Weighted cluster bounds for the pair-hopping model on a chain with four-rings, pentagons and five sites per cell at n = 1

Spin-½ electrons move on an infinite one-dimensional lattice with sites A, B, C, D and E in each cell. Each cell's bonds, with the far end's cell offset in brackets, are of four types:
  α: A–B, A–E
  β: B–D, D–E
  γ: C–E, B–C(1)
  δ: A–A(1)
Coordination numbers are 4 for A, 3 for B and E, and 2 for C and D.

  H = Σ_bonds [−t T_ij − W P_ij] + Σ_sites U d_i,

with T_ij = Σ_σ (c†_iσ c_jσ + h.c.), n_i = n_i↑ + n_i↓, d_i = n_i↑ n_i↓ and P_ij = c†_i↑ c†_i↓ c_j↓ c_j↑ + h.c. Here t = 1, W = 0.5 and U = 4. There is n = 1 electron per site, and e is the ground-state energy per site. How well do clusters of 2 to 8 sites bound e from below?

Bounds are rounded outwards (lower ones down, upper ones up), and levels are rounded down unless marked “about”. Unless stated otherwise, gaps and percentages come from the printed numbers.

Single bonds. Sharing each site's terms equally among its bonds writes H − μ Σ n_i, with μ = 2, as a sum of two-site operators h.
  α, 2 per cell (1 = A, 2 = B): h = −T_12 − 0.5 P_12 + d_1 + (4/3) d_2 − 0.5 n_1 − (2/3) n_2. With N = 0 to 4 electrons the lowest levels are 0, −7/12 − (1/12)√145 ≥ −1.5868, −5/6 − (1/3)√37 ≥ −2.8610, −7/12 − (1/12)√145 ≥ −1.5868 and 0.
  β, 2 per cell (1 = B, 2 = D): h = −T_12 − 0.5 P_12 + (4/3) d_1 + 2 d_2 − (2/3) n_1 − n_2. The levels are 0, −5/6 − (1/6)√37 ≥ −1.8472, −19/6, −5/6 − (1/6)√37 ≥ −1.8472 and 0.
  γ, 2 per cell (1 = C, 2 = E): h = −T_12 − 0.5 P_12 + 2 d_1 + (4/3) d_2 − n_1 − (2/3) n_2. The levels are 0, −5/6 − (1/6)√37 ≥ −1.8472, −19/6, −5/6 − (1/6)√37 ≥ −1.8472 and 0.
  δ, 1 per cell (1 = A, 2 = A): h = −T_12 − 0.5 P_12 + (d_1 + d_2) − 0.5(n_1 + n_2). The levels are 0, −1.5, −0.75 − 0.25√65 ≥ −2.7656, −1.5 and 0.
A cell has ⟨Σ n_i⟩ = 5, so e ≥ [2 × (−2.861) + 2 × (−3.1667) + 2 × (−3.1667) − 2.7656 + 2 × 5]/5 ≥ −2.2309.

Upper bounds come from trial states. Uncorrelated sites, filled at random so as to minimize just the on-site terms, have energy 0. A Hartree–Fock state (local spins up to 0.37, a net spin of 0.03 per site) gives e ≤ −0.6342. Matrix-product states of bond dimension 16, 40 and 100 give e ≤ −0.6907, −0.7166 and −0.7238. A gap is the distance from a lower bound to −0.7238, relative to the energy 0.7238 gained over the uncorrelated sites.

Anderson's clusters. Averaging a ground state over the lattice's symmetries keeps its energy and gives equivalent terms equal means. The equivalent sites are B ~ E. So if a cluster operator h has the same total coefficient, for each type of term, as one cell of H − μ Σ n_i, then 5e − 5μ = ⟨h⟩, which is at least the lowest level λ of h over all sectors of particle number and Sᶻ. Each bound has its own best μ, and a cluster's means refer to a mixture of the lowest states of h with the right density. Several clusters (I, II, …) may share h, and then their λ add. In equal sharing, each of them counts once for every symmetric copy that it has per cell. The table gives the lower bound on e when each total is shared equally, and when the shares are optimized. Sites are named by position, so B1 is site B of cell 1.
row | sites | shape | bonds | largest sector | equal weights | optimized | gap | seconds
(a) | A0 B0 D0; A0 B0 C1; A0 B0 A1 | path; path; path | 1α 1β; 1α 1γ; 1α 1δ | 9 | −1.6564 | −1.5111 | 109% | 0.2
(b) | B0 D0 C1; A0 B0 A1 | path; path | 1β 1γ; 1α 1δ | 9 | −1.4916 | −1.4325 | 98% | 0.1
(c) | A0 B0 D0 C1; A0 B0 A1 C1 | star; path | 1α 1β 1γ; 1α 1γ 1δ | 36 | −1.3067 | −1.1295 | 56% | 0.4
(d) | A0 B0 D0 C1; A0 B0 E0 A1 | star; star | 1α 1β 1γ; 2α 1δ | 36 | −1.2886 | −1.0838 | 50% | 0.3
(e) | A0 B0 D0 A1 C1 | tree | 1α 1β 1γ 1δ | 100 | −1.1150 | −1.1067 | 53% | 0.1
(f) | A0 B0 D0 E0 A1 C1 | 4-ring, two dangling sites | 2α 2β 1γ 1δ | 400 | −1.1663 | −1.0199 | 41% | 0.6
(g) | A0 B0 D0 E0 A1 C1 E1 | 4-ring, 5-ring | 3α 2β 2γ 1δ | 1225 | −0.9654 | −0.9136 | 26% | 2
(h) | A0 A1 B1 C1 D1 E1 A2 | 4-ring, three dangling sites | 2α 2β 1γ 2δ | 1225 | −1.0841 | −0.9135 | 26% | 2
(i) | A0 A1 B1 C1 D1 E1 A2 C2 | 4-ring, four dangling sites | 2α 2β 2γ 2δ | 4900 | −0.9206 | −0.8786 | 21% | 4
With equal weights (f) loses to some smaller cluster. Optimized, (g) with 7 sites beats every equal-weight row.

Number the sites as listed, from 1. Row (b) has bonds β 12, γ 13 in I and α 12, δ 13 in II. Its optimized weights, at μ = 2, round to
  h on I = −2 T_12 − 2 T_13 − P_12 − P_13 + 5.07 d_1 + 4 d_3 + 4 d_2 − 2.53 n_1 − 2 n_3 − 2 n_2.
  h on II = −2 T_12 − T_13 − P_12 − 0.5 P_13 + 4.13 d_1 − 0.13 d_3 + 2.93 d_2 − 2.06 n_1 + 0.06 n_3 − 1.47 n_2.
With 0, 1, 2, … electrons the lowest levels are about 0.00, −5.11, −9.16, −10.332, −9.15, −5.10, 0.01 on I; 0.00, −3.93, −6.826, −6.830, −6.836, −3.95, −0.01 on II. The proved minima give e ≥ [−10.3324 − 6.8360 + 2 × 5]/5 ≥ −1.4337. A separate certificate, not shown, has less rounded coefficients, and its own minima over all particle numbers give −1.4325.

Row (d) has bonds α 12, β 23, γ 24 in I and α 12 13, δ 14 in II. Its optimized weights, at μ = 2, round to
  h on I = −1.09 T_12 − 2 T_23 − 2 T_24 − 0.45 P_12 − P_23 − P_24 − 0.22 d_1 + 7.98 d_2 + 4 d_4 + 4 d_3 + 0.11 n_1 − 3.99 n_2 − 2 n_4 − 2 n_3.
  h on II = −0.91(T_12 + T_13)/2 − T_14 − 0.55(P_12 + P_13)/2 − 0.5 P_14 + 3.57 d_1 + 0.65 d_4 + 0.02(d_2 + d_3)/2 − 1.79 n_1 − 0.32 n_4 − 0.01(n_2 + n_3)/2.
The levels are about 0.00, −6.12, −10.31, −11.624, −11.622, −11.624, −10.31, −6.12, 0.00 on I; 0.00, −2.43, −3.773, −3.796, −3.796, −3.796, −3.771, −2.43, 0.00 on II. The proved minima give e ≥ [−11.6237 − 3.7965 + 2 × 5]/5 ≥ −1.0841. A separate certificate with less rounded coefficients gives −1.0838.

Row (f) has bonds α 12 14, β 23 34, γ 26, δ 15. Its optimized weights, at μ = 2, round to
  h = −1.53 T_12 − 0.47 T_14 − 1.83 T_23 − 0.17 T_34 − 2 T_26 − T_15 − 0.71 P_12 − 0.29 P_14 + 0.22 P_23 − 1.22 P_34 − P_26 − 0.5 P_15 + 3.72 d_1 + 0.28 d_5 + 8.17 d_2 − 0.17 d_4 + 4 d_6 + 4 d_3 − 1.86 n_1 − 0.14 n_5 − 4.08 n_2 + 0.08 n_4 − 2 n_6 − 2 n_3.
The levels are about 0.00, −6.33, −10.71, −12.70, −14.11, −15.091, −15.100, −15.100, −14.12, −12.71, −10.72, −6.34, 0.00. The proved minimum gives e ≥ [−15.1000 + 2 × 5]/5 = −1.0200. A separate certificate with less rounded coefficients gives −1.0199.

Row (i) has bonds α 23 26, β 35 56, γ 38 46, δ 12 27. In its certificate, at μ = 2, h is the sum over rows of the coefficient times the average of the operators.
operators | equal share | mean at equal shares (uncertified) | optimized coefficient, rounded
d_i on A, total 4:
  d_1, d_7 | 2/3 | 0.08 | 0.02
  d_2 | 1/3 | 0.19 | 3.98
n_i on A, total −2:
  n_1, n_7 | 2/3 | 1.00 | −0.01
  n_2 | 1/3 | 1.00 | −1.99
The terms that leave no choice add −2(T_23 + T_26)/2 − 2(T_35 + T_56)/2 − 2(T_38 + T_46)/2 − (T_12 + T_27)/2 + 8(d_3 + d_6)/2 + 4(d_4 + d_8)/2 + 4 d_5 − (P_23 + P_26)/2 − (P_35 + P_56)/2 − (P_38 + P_46)/2 − 0.5(P_12 + P_27)/2 − 4(n_3 + n_6)/2 − 2(n_4 + n_8)/2 − 2 n_5.
The levels are about 0.00, −4.19, −7.95, −10.10, −11.76, −13.22, −13.95, −14.392, −14.393, −14.392, −13.95, −13.22, −11.76, −10.10, −7.95, −4.19, 0.00. The proved minimum gives e ≥ [−14.3931 + 2 × 5]/5 ≥ −0.8787. A separate certificate with less rounded coefficients gives −0.8786. Equal weights let ⟨d_2⟩ exceed ⟨d_1⟩ by 0.11, and the optimum brings both to about 0.16.

Reweighting (i) gains 0.0420, or 21% of its gap at equal weights. By the unrounded bounds of separate runs, reweighting only d_i gives 21% of that gain and only n_i gives under 1%.

The gap 0.1548 of (i) splits among the terms of H by the difference of their uncertified means:
term | coefficient per site | mean in the bound | in the best trial state | part of the gap
T_ij on α bonds | −0.4 | 0.6264 | 0.5763 | 0.020
T_ij on β bonds | −0.4 | 0.7541 | 0.9182 | −0.066
T_ij on γ bonds | −0.4 | 1.4254 | 0.9940 | 0.173
T_ij on δ bonds | −0.2 | 1.1109 | 0.8759 | 0.047
d_i on A | 0.8 | 0.1551 | 0.1464 | −0.007
d_i on B and E | 1.6 | 0.1526 | 0.1284 | −0.039
d_i on C | 0.8 | 0.1197 | 0.1158 | −0.003
d_i on D | 0.8 | 0.0878 | 0.1028 | 0.012
P_ij on α bonds | −0.2 | 0.0447 | 0.0401 | 0.001
P_ij on β bonds | −0.2 | 0.0615 | 0.0820 | −0.004
P_ij on γ bonds | −0.2 | 0.1797 | 0.0936 | 0.017
P_ij on δ bonds | −0.1 | 0.1097 | 0.0743 | 0.004

Result: −0.8786 ≤ e ≤ −0.7238, a gap of 21%. The lower bound comes from the separate certificate for row (i). The best mean-field energy found, −0.6342, is too high by 0.0896 to 0.2444.